Bounds on the spin states of a square-planar d⁷ complex

The cluster has seven orbitals and 11 electrons, with model parameters in eV:
- ion A: orbitals xz, yz, xy, z² and x²−y² at ε = −42.8, with x²−y² raised by 1.5; U = 8, J = 0.8
- ligand L: orbitals z² and x²−y² at ε = 0; no interaction
Each atom has Σ εᵢnᵢ + U Σ nᵢ↑nᵢ↓, plus Kanamori's (U − 5J/2)nᵢnⱼ − 2J Sᵢ·Sⱼ + J(c†ᵢ↑c†ᵢ↓cⱼ↓cⱼ↑ + h.c.) for each pair of its orbitals. The hopping −t Σσ (c†ᵢσ cⱼσ + h.c.) has t = 1.2 for A(z²)–L(z²); t = 2.04 for A(x²−y²)–L(x²−y²). Ligand orbitals are named after the d orbitals whose symmetry they share.

E(S) is this finite model's lowest energy with total spin S, measured from −169.3 eV, the rounded minimum without hopping. Which spin is lowest, and how much of the Hilbert space does a proof need?

Bounds are rounded outwards (lower ones down, upper ones up, after a tiny safety margin that can shift even round values). Unless stated otherwise, differences and percentages come from the printed numbers.

Write n(s) for an atom with n electrons and spin s. The atomic multiplets used below are
- A: 7(3/2) at −169.3; 7(1/2) at −167.985, −165.4 and −162.615; 8(1) at −167.3 and −165.8; 8(0) at −166.838, −165.7, −164.2 and −160.562; 9(1/2) at −159.7 and −158.2; 10(0) at −145
- L: 0 for any filling

Sort the states of spin S into classes by the multiplet on each atom. If a state's parts have lengths xₖ, then ⟨H⟩ ≥ Σ fₖxₖ² − 2Σ τₖₗxₖxₗ, where fₖ is class k's atomic energy and τₖₗ, for l < k, is the norm of the hopping between two classes. So this comparison matrix's lowest eigenvalue bounds E(S) from below. H also conserves the parity of the electron count in each of {A(z²), L(z²)}, {A(x²−y²), L(x²−y²)}, A(xz), A(yz) and A(xy), so each parity sector can have its own matrix, and E(S) is at least the least of their bounds. Numerically a lowest state lies in (odd, even, even, even, even) for S = 1/2 and (odd, odd, even, even, odd) for S = 3/2. There the matrix has 12 classes for S = 1/2 and four classes for S = 3/2.

class | A L | f | τ to earlier rows, S = 1/2 | τ to earlier rows, S = 3/2 | x² at the bound, S = 1/2 | true weight
1 | 7(3/2) 4(0) | 0 | no such state | – | – | –
2 | 7(1/2) 4(0) | 1.315 | – | no such state | 0.453 | 0.468
3 | 8(1) 3(1/2) | 2 | 2.41 to 2 | 1.20 to 1 | 0.339 | 0.346
4 | 8(0) 3(1/2) | 2.462 | 1.19 to 2 | no such state | 0.088 | 0.084
5 | 8(1) 3(1/2) | 3.5 | no such state | 2.04 to 1 | – | –
6 | 8(0) 3(1/2) | 3.6 | 1.39 to 2 | no such state | 0.064 | 0.055
7 | 7(1/2) 4(0) | 3.9 | – | no such state | 0.00009 | <10⁻⁵
8 | 8(0) 3(1/2) | 5.1 | 0.161 to 2, 1.20 to 7 | no such state | 0.002 | 0.0001
9 | 7(1/2) 4(0) | 6.685 | 0.669 to 3, 0.0453 to 4, 0.386 to 6, 0.578 to 8 | no such state | 0.004 | 0.004
10 | 8(0) 3(1/2) | 8.738 | 0.0372 to 2, 1.05 to 9 | no such state | 0.0008 | 0.0004
11 | 9(1/2) 2(0) | 9.6 | 1.04 to 3, 1.39 to 4, 0.600 to 6, 0.381 to 10 | no such state | 0.011 | 0.007
12 | 9(1/2) 2(1) | 9.6 | 0.600 to 3, 2.41 to 4, 1.04 to 6, 0.660 to 10 | no such state | 0.015 | 0.015
13 | 9(1/2) 2(0) | 11.1 | 2.50 to 3, 0.159 to 4, 1.44 to 6, 1.04 to 8, 0.579 to 10 | no such state | 0.023 | 0.020
14 | 9(1/2) 2(1) | 11.1 | no such state | 2.04 to 3, 1.20 to 5 | – | –
15 | 10(0) 1(1/2) | 24.3 | 1.44 to 11, 2.50 to 12, 1.20 to 13 | no such state | 0.0006 | 0.0005

With their entries unrounded, the matrices' lowest eigenvalues are at least −1.826 and −1.406. Next, keep all states below a cut in f. Alone they give an upper bound. Keeping their coupling to the rest, whose own block is replaced by floors from its comparison matrix, gives a lower bound. For S = 1/2 the cuts keep 0, 29, 84, 94 and 110 of 112 states. The last row is a verified diagonalization, and the others took 0.2 s in all.

method | E(1/2) | E(3/2)
classes by charge alone | ≥ −2.034 | ≥ −1.731
classes by multiplet | ≥ −2.747 | ≥ −1.496
classes by multiplet and parity | ≥ −1.826 | ≥ −1.406
cut at 1 eV | ≥ −1.826 | [−1.406, 0.001]
cut at 3 eV | [−1.826, −1.014] | [−1.406, −0.562]
cut at 6 eV | [−1.826, −1.250] | [−1.406, −1.302]
cut at 10 eV | [−1.741, −1.485] | [−1.406, −1.302]
cut at 16 eV | [−1.741, −1.727] | [−1.406, −1.405]
all states | [−1.7408, −1.7407] | [−1.4060, −1.4059]

For S = 1/2 the multiplet bound in the sector shown misses the last row's upper end by 0.0853 eV, or 4.9% of |E(1/2)|, which measures the gain from hopping. Making the true state's couplings between classes all negative accounts for 67% of the unrounded slack; that part is interference around loops of classes. Finer classes needn't help: for S = 1/2, splitting the charge classes by multiplet lowers the bound. The ground state is a doublet, and the quartet is 334.7 to 334.9 meV higher. Given its upper bound, the rows down to classes by charge alone already exclude the other spin shown.

With every hopping scaled, the bound by multiplet and parity and a numerical eigenvector give these brackets.

factor | E(1/2) | E(3/2) | width/|E(1/2)|
0.25 | [0.8655, 0.8679] | [−0.11567, −0.11566] | –
0.5 | [0.078, 0.094] | [−0.42822, −0.42821] | –
1.5 | [−3.992, −3.793] | [−2.62212, −2.62211] | 5.2%
2 | [−6.322, −5.982] | [−3.95878, −3.95877] | 5.7%